The best order of 8 unequal line charges on a ring

8 classical particles move on a circle of radius 1: 3 of kind A (charge q = 1), 3 of kind B (charge q = 2) and 2 of kind C (charge q = 6). A pair at chord distance r adds −qq′ ln r. Find the order in the ground state, and enclose its energy E₀.

Bounds, including the cost of other orders, are rounded outwards (lower ones down, upper ones up), and the closest rival's energy down and its slack up. Percentages come from the printed bounds.

Clusters first. Each pair is best off diametrically opposite, which gives AA 3 × (−0.6931), AB 9 × (−1.3863), AC 6 × (−4.1589), BB 3 × (−2.7726), BC 6 × (−8.3178), CC 1 × (−24.9533). So E₀ ≥ −122.69. The sum of a triple's three such pair energies has the minimum (certified as below) AAA −1.648 (×1), AAB −2.807 (×9), AAC −7.903 (×6), ABB −4.499 (×9), ABC −11.994 (×18), ACC −29.542 (×3), BBB −6.592 (×1), BBC −16.152 (×6), BCC −34.787 (×3). Each pair lies in 6 triples, and dividing the total by 6 gives E₀ ≥ −104.54. The 70 clusters of 4, divided by 15, give −92.26. The 56 clusters of 5, divided by 20, give −83.06.

In a fixed cyclic order a pair's angle θ stays between 0 and 2π, and with r = 2 sin(θ/2) its energy has a second derivative of at least (1/4)qq′. Under shifts δ with Σqδ = 0, the pairs' Taylor terms ½ × (1/4)qq′(δ − δ′)² add up to (21/8)Σqδ², as Σq = 21. So trial angles with net torques G (per radian) bound their whole order by E ≥ E_trial − Σ (2/21)G²/q. Take ABACABBC at 0, 30.3, 60.5, 115.9, 171.1, 201.3, 239.5, 304.6 degrees. For each later particle, a row gives the distance, the pair energy and the torque on that particle, each calculated from the angles.
A₁ | 0.5227, 1.29752, 3.6933 | 1.0075, −0.00752, 0.8574 | 1.6952, −3.1667, 1.8783 | 1.994, −0.69013, 0.0389 | 1.9655, −1.35154, −0.188 | 1.7364, −1.10363, −0.5715 | 0.9297, 0.43746, −5.7142
B₂ | 0.521, 1.30398, 3.7062 | 1.3589, −3.67995, 6.4794 | 1.8841, −1.26692, 0.3561 | 1.9938, −2.76024, 0.1574 | 1.9354, −2.64129, −0.521 | 1.3602, −3.69125, −6.4681
A₃ | 0.9297, 0.43746, 5.7142 | 1.6443, −0.49731, 0.3462 | 1.8841, −1.26692, 0.3561 | 1.9999, −1.38622, 0.0087 | 1.6952, −3.1667, −1.8783
C₄ | 0.9266, 0.45745, 5.7385 | 1.3563, −3.6573, 6.5021 | 1.7626, −6.80153, 3.2172 | 1.9942, −24.84944, −1.3692
A₅ | 0.521, 1.30398, 3.7062 | 1.1242, −0.23408, 1.4715 | 1.8376, −3.6507, 1.2889
B₆ | 0.6544, 1.69593, 5.7757 | 1.5685, −5.40121, 4.747
B₇ | 1.0761, −0.8798, 9.4
particle | G | slack
A₁ | 0.0058 | 3.2×10⁻⁶
B₂ | −0.0167 | 1.3×10⁻⁵
A₃ | 0.0167 | 2.7×10⁻⁵
C₄ | −0.0167 | 4.4×10⁻⁶
A₅ | 0.0131 | 1.6×10⁻⁵
B₆ | 0.0111 | 5.9×10⁻⁶
B₇ | −0.0194 | 1.8×10⁻⁵
C₈ | 0.0061 | 5.9×10⁻⁷
The rows' pair energies sum to −4.58454 − 12.73567 − 5.87969 − 34.85082 − 2.5808 − 3.70528 − 0.8798. The minimum for ABACABBC is therefore in [−65.21669, −65.21660].

trial for ABACABBC | lower | upper | gap/(Σ_pairs qq′)
equal spacing | −71.2 | −62.3 | 5.0%
equilibrium rounded to 5° | −65.236 | −65.202 | 0.019%
equilibrium rounded to 1° | −65.225 | −65.212 | 0.0073%
equilibrium rounded to 0.1° | −65.216690 | −65.216601 | 5.0×10⁻⁵%
Here Σ_pairs qq′ = 177. Measured from the final upper bound, the cluster bounds leave 32%, 22%, 15% and 10%.

The closest rival, ABBACABC, taken at 0, 30, 67, 97, 152, 208, 239, 305, has the torques 0.0202, −0.0344, 0.0402, −0.0177, 0.0984, −0.0273, 0.0905, −0.1699, so it can't go below its energy less its slack, −65.1975 − 0.0013 = −65.1988. Certifying all 38 orders (up to rotation and reflection) at their equilibria, in interval arithmetic, took 0.08 s. The table has the lowest 14 and the highest two.
rank | order | spacings, each to the nearest degree | E, at least
1 | ABACABBC | 30, 30, 55, 55, 30, 38, 65, 55 | −65.216625
2 | ABBACABC | 30, 37, 30, 55, 56, 31, 66, 55 | −65.1980
3 | ABACBABC | 30, 30, 55, 65, 29, 29, 65, 55 | −65.1844
4 | AABCABBC | 22, 29, 65, 55, 30, 38, 65, 55 | −65.1805
5 | AABCBBAC | 22, 29, 65, 65, 38, 30, 55, 55 | −65.1802
6 | AACABBBC | 23, 56, 55, 30, 37, 38, 65, 56 | −65.1763
7 | AAACBBBC | 22, 22, 55, 65, 38, 38, 65, 55 | −65.1703
8 | AABACBBC | 22, 29, 30, 55, 66, 39, 65, 55 | −65.1673
9 | ABABCABC | 30, 29, 29, 65, 56, 31, 66, 55 | −65.1598
10 | ABABCBAC | 30, 29, 29, 65, 66, 31, 56, 55 | −65.1597
11 | AABBCABC | 22, 29, 38, 65, 56, 31, 66, 55 | −65.1559
12 | AABBCBAC | 22, 29, 38, 65, 66, 31, 56, 54 | −65.1556
13 | AABCBABC | 22, 29, 65, 65, 29, 29, 65, 55 | −65.1480
14 | AACBABBC | 23, 56, 65, 29, 29, 38, 65, 56 | −65.1372
37 | AABABCCB | 20, 27, 28, 29, 65, 98, 65, 28 | −64.765
38 | AAABBCCB | 20, 20, 27, 37, 65, 98, 65, 28 | −64.741
The first equilibrium's energy is at most −65.216624. So −65.216625 ≤ E₀ ≤ −65.216624, and the ground state is ABACABBC. Any inequivalent order costs at least 0.018 more, about 0.010% of Σ_pairs qq′.